Temple and Schur bounds for Mn₂Cr₂ as a triangle with a dangling site

Sites 1, 2 are Mn²⁺ (s = 5/2); sites 3, 4 are Cr³⁺ (s = 3/2). H = Σ J Sᵢ·Sⱼ over 4 bonds (model values, cm⁻¹):
J = 12 on 1–3, 2–3
J = 8 on 3–4
J = 1 on 1–2
Bound E(S), the lowest energy of total spin S, and find the ground state's spin.

Bounds are rounded outwards (lower ones down, upper ones up), and the squared elements w and the terms of Schur's sum are rounded up. Errors and differences come from the printed numbers.

With S(…) summing spins, H is H₀ = S₁·S₂ + 12 S(1,2,4)·S₃ plus V = −4 S₃·S₄. If S(1,2) and S(1,2,4) have spins a and b, H₀ has Kambe's levels ε = 0.5 a(a+1) − 6 b(b+1) + 6 S(S+1) − 31.25. Also −4 S₃·S₄ ≥ −4×(3/2)×(3/2) = −9.

By Weyl, a sector's nth level is at least its nth ε − 9; ρ is this bound for n = 2. Its first Kambe state has ⟨H⟩ = η ≥ E, where each bond of V adds J × projection factors × the dot product of the groups it joins. V's squared elements w to other states follow from 6j symbols, and only nonzero ones are listed. Temple gives E ≥ η − Σw/(ρ − η) if η < ρ. The Schur complement gives E ≥ L if L < ρ and Σ w/(ε − 9 − L) ≤ η − L.

S = 5, 10 multiplets: (a, b) = (5, 13/2) at ε = −128.75, (4, 11/2) at −55.75, (5, 11/2) at −50.75, (3, 9/2) at 6.25, …
  η = −128.75 − 4×(3/13)×(−45/4) = −6155/52, between −118.3654 and −118.3653, and ρ = −64.75.
  To (5, 11/2) at −50.75: w = 4²×525/338 < 24.86
  Temple: E ≥ −118.3654 − 24.86/53.6153 ≥ −118.830.
  Schur: L = −118.787 works, as 24.86/59.037 ≤ 0.4211 ≤ 0.4216.

S = 4, 13 multiplets: (a, b) = (4, 11/2) at ε = −115.75, (5, 11/2) at −110.75, (3, 9/2) at −53.75, (4, 9/2) at −49.75, …
  η = −115.75 − 4×(3/11)×(−39/4) = −4625/44, between −105.1137 and −105.1136, and ρ = −119.75.
  To (4, 9/2) at −49.75: w = 4²×864/605 < 22.85
  Temple fails, as η ≥ ρ.
  Schur: L = −119.751 works, as 22.85/61.001 ≤ 0.3746 ≤ 14.6373. Only L < ρ stops L from rising, although V doesn't couple the first state to the second.

S = 3, 15 multiplets: (a, b) = (3, 9/2) at ε = −101.75, (4, 9/2) at −97.75, (5, 9/2) at −92.75, (2, 7/2) at −50.75, …
  η = −101.75 − 4×(1/3)×(−33/4) = −90.75, and ρ = −106.75.
  To (3, 7/2) at −47.75: w = 4²×5/4 = 20
  Temple fails, as η ≥ ρ.
  Schur: L = −106.751 works, as 20/50.001 ≤ 0.4 ≤ 16.001. Only L < ρ stops L from rising, although V doesn't couple the first state to the second.

Diagonalization certifies −118.72020 ≤ E(5) ≤ −118.72019. Errors from that upper end, relative to η − E ≈ −118.3653 + 118.72019 = 0.35489, with Schur and Ritz keeping the lowest Kambe states exactly:
  Weyl: ≥ −137.75 (5362%)
  Temple: ≥ −118.830 (31%)
  1 to 2 states: ≥ −118.787 (19%), ≤ −118.3653 (100%)
  3 to 5 states: ≥ −118.72036 (0.048%), ≤ −118.7179 (0.65%)
  9 states: ≥ −118.72020 (<0.01%), ≤ −118.72018 (<0.01%)
With the true second level, about −51.18, in place of ρ, Temple's formula would give −118.3653 − 24.86/67.1853 ≈ −118.735, an error of 4.2%.

For other spins Weyl gives E(2) ≥ −95.75 from (2, 7/2), E(1) ≥ −79.75 from (1, 5/2), E(6) ≥ −65.75 from (5, 13/2), and no less for the rest. That leaves S = 4 and 5 open. With every sector diagonalized, E(5) ≤ −118.72019 and any other spin has E ≥ −106.1825, so 5 is lowest, by at least 12.53769 cm⁻¹.